Weighted clusters for the spin-1 bilinear-biquadratic model on the bond-decorated fluorite net, J = (1, 1), b = −1

Spins 1 sit on the infinite fluorite net with an extra site on every bond. Its 3D cell has eleven sites (A, B1, B2, C1 to C8), and C7(0,0,−1) is C7 shifted by (0,0,−1) cells. Each cell's 16 bonds form two symmetry classes:
class 1, J₁ = 1: A–C1, A–C2, A–C3, A–C4, A–C5, A–C6, A–C7(0,0,−1), A–C8 (making eight-arm stars)
class 2, J₂ = 1: B1–C2, B1–C4(0,−1,0), B1–C7, B1–C8(−1,0,0), B2–C1(0,0,−1), B2–C3, B2–C5(1,0,0), B2–C6(0,1,0) (making four-arm stars)
H = Σ J [Sᵢ·Sⱼ + b (Sᵢ·Sⱼ)²] counts each bond once, with b = −1 and ħ = 1. Bound the ground-state energy per site, e.

Bounds are rounded outwards (lower ones down, upper ones up). Unless stated otherwise, gaps and percentages come from the printed numbers.

Let c₁, c₂ be the means of ⟨S·S⟩ over each class and q₁, q₂ those of ⟨(S·S)²⟩ over each class. Then e = (8/11)c₁ + (8/11)c₂ − (8/11)q₁ − (8/11)q₂. One bond has S·S = −2, −1, 1 at total spin 0, 1, 2, with levels −6, −2, 0. Term by term, e ≥ −(16/11) × 6 > −8.7273.

Any state bounds e from above. These repeat a unit along the given cell vectors, perhaps with commuting or disjoint gates on top, so that interval arithmetic can evaluate them on the infinite lattice.
optimized unit | repeated by | e ≤
eleven unentangled spins | (1,0,0) (0,1,0) (0,0,1) | −4.3636
one 6-site and one 5-site cluster | (1,0,0) (0,1,0) (0,0,1) | −4.7509
one 10-site, one 8-site and one 4-site cluster joined by six 3-site gates | (1,0,0) (1,−1,1) (0,1,1) | −4.8786

For Anderson's cluster bound, spread one cell's total couplings, 8 for c₁, 8 for c₂, −8 for q₁ and −8 for q₂, over the matching terms in a cluster, to make an operator W. Averaged over its symmetry copies, ⟨W⟩ = 11e in the ground state, so e ≥ λ/11 for its lowest eigenvalue λ. The weights can be tuned, and other terms added with weights that cancel over equivalent places, since neither changes that average. These are six of 20 clusters tried with tuned weights, each the best trade-off of bound and simplicity in its size range, except V, picked as a weaker contrast:
I, A with one of its eight neighbours and one further site: A, C1, B2(0,0,1)
II, B1 with one of its four neighbours and three further sites: B1, C2, A, C3, B2
III, B1 with its four neighbours and two further sites: B1, C2, A, C3, C7, C4(0,−1,0), C8(−1,0,0)
IV, B1 with its four neighbours and three further sites: B1, C2, A, C3, B2, C7, C4(0,−1,0), C8(−1,0,0)
V, an octagon: A, C1, B2(0,0,1), C3(0,0,1), A(0,0,1), C7, B1, C2
VI, an octagon with two of its 16 neighbours: A, C1, B2(0,0,1), C3(0,0,1), A(0,0,1), C7, B1, C2, C4(0,−1,0), C8(−1,0,0)

The table has certified lower bounds on e, with the number of free weights in brackets. The gap is from a row's best bound to the best trial state's energy, relative to 2.9392, that state's depth below the infinite-temperature energy −64/33.
cluster | sites | bonds by class | equal weights | tuned weights | added pair terms | added four-site terms | gap | seconds
I | 3 | 1+1 | −6.3285 | none free | none free | not run | 49% | <0.1
II | 5 | 2+2 | −6.1756 | none free | none free | none free | 44% | <0.1
III | 7 | 2+4 | −5.7220 | −5.6591 (4) | −5.5844 (6) | −5.5821 (8) | 24% | 0.5
IV | 8 | 2+5 | −5.8054 | −5.6499 (6) | −5.5733 (12) | −5.5712 (20) | 24% | 2
V | 8 | 4+4 | −5.9351 | none free | none free | none free | 36% | 0.1
VI | 10 | 4+6 | −5.6812 | −5.5906 (6) | −5.5352 (20) | not run | 22% | 15
On VI, tuned weights close 11% of the gap from −5.6812 and added pair terms 6.9%. The 7 sites of III beat the 8 of V by 0.353.

Number the sites of VI from 1 to 10. Each row's terms share its weight evenly.
for | terms | equal weight | mean in a ground state of that W | tuned weight
c₁ | 1–2, 4–5 | 4 | −1.248 | 5.1
c₁ | 1–8, 5–6 | 4 | −1.500 | 2.9
c₂ | 2–3, 3–4 | 8/3 | −1.279 | −0.3
c₂ | 6–7, 7–8 | 8/3 | −0.868 | 7
c₂ | 7–9, 7–10 | 8/3 | −1.294 | 1.3
q₁ | 1–2, 4–5 | −4 | 2.653 | −2.1
q₁ | 1–8, 5–6 | −4 | 3.026 | −5.9
q₂ | 2–3, 3–4 | −8/3 | 2.675 | −0.9
q₂ | 6–7, 7–8 | −8/3 | 2.072 | −3.2
q₂ | 7–9, 7–10 | −8/3 | 2.606 | −3.9
Equal weights let q₂ be 2.072 on 6–7 but 2.675 on the equivalent 2–3. Tuning gives these two terms the weights −1.6 and −0.45, and both means become 2.348 in a mixture of the tuned W's lowest states. For total Sᶻ = 0, 1, 2, 3, 4, W's lowest levels are −61.4962, −61.4962, −61.4962, −61.0002, −61.0002, and no other sector goes below the least of them. With these rounded weights, interval Cholesky factorization proves W ≥ −61.4962, so e ≥ −5.5906.

That optimum still tells apart operators that the lattice makes equivalent. Added terms equalize the sets (a), (b) and (c) in turn, each the best of up to four tried, using seven of the 14 further free weights.
set | added terms | mean just before its turn | weight
(a) | S·S on 2–4 | 0.628 | −1.8
(a) | S·S on 6–8 | 0.660 | −1.4
(a) | S·S on 6–9, 6–10, 8–9, 8–10 | 0.762 | 1.9
(a) | S·S on 9–10 | 0.948 | 1.3
(b) | S·S on 2–7, 4–7 | −0.702 | 1.2
(b) | S·S on 3–6, 3–8 | −0.860 | −1.2
(c) | (S·S)² on 2–4 | 1.086 | −1.1
(c) | (S·S)² on 6–8 | 1.099 | −0.1
(c) | (S·S)² on 6–9, 6–10, 8–9, 8–10 | 1.119 | 1
(c) | (S·S)² on 9–10 | 1.304 | 0.2
The ten earlier weights are now 4, 4, 0.7, 3.6, 3.7, −3.8, −4.2, −0.7, −4.4, −2.9. With this rounding, W ≥ −60.9680, so e ≥ −5.5426, a gain of 0.048. With unrounded weights, the three steps bring 74%, 16% and 10% of the gain. The table's −5.5352 comes from a separate certificate, with all 20 free weights tuned to seven decimals.

The best lower bound is the table's entry for VI with added pair terms, whose certificate isn't printed. So −5.5352 ≤ e ≤ −4.8786, which is 0.5150 to 1.1716 below the unentangled state's −4.3636. Diagonalizing 11 sites with periods (1,0,0) (0,1,0) (0,0,1) gives an uncertified −4.9911.
uncertified mean | optimum of cluster VI | best trial state | difference × coefficient in e
c₁ | −1.3847 | −1.0175 | 0.2671
c₂ | −1.0827 | −1.1942 | −0.0811
q₁ | 2.8226 | 2.1001 | 0.5255
q₂ | 2.3208 | 2.3963 | −0.0549
The last column adds up to 0.6566, which is cluster VI's gap.

Retuning cluster IV, without added terms, at other values of b gives these bounds, beside its uncertified means:
b | e ≥ | c₁ | c₂ | q₁ | q₂
−1.75 | −8.5281 | −1.36 | −1.07 | 2.91 | 2.40
−1.5 | −7.5646 | −1.38 | −1.09 | 2.90 | 2.39
−1.25 | −6.6047 | −1.39 | −1.11 | 2.88 | 2.38
−0.75 | −4.7022 | −1.42 | −1.15 | 2.84 | 2.35
−0.5 | −3.7647 | −1.44 | −1.17 | 2.80 | 2.32
0 | −1.9480 | −1.47 | −1.21 | 2.61 | 2.21
Used as a trial state at another b, the original ground state has energy e + ((8/11)q₁ + (8/11)q₂)(b + 1), which can't be below that row's bound. Since e ≤ −4.8786, b = 0 gives (8/11)q₁ + (8/11)q₂ ≥ (−1.9480 + 4.8786)/1 ≥ 2.930 and b = −1.75 gives (8/11)q₁ + (8/11)q₂ ≤ (−8.5281 + 4.8786)/(−0.75) ≤ 4.866.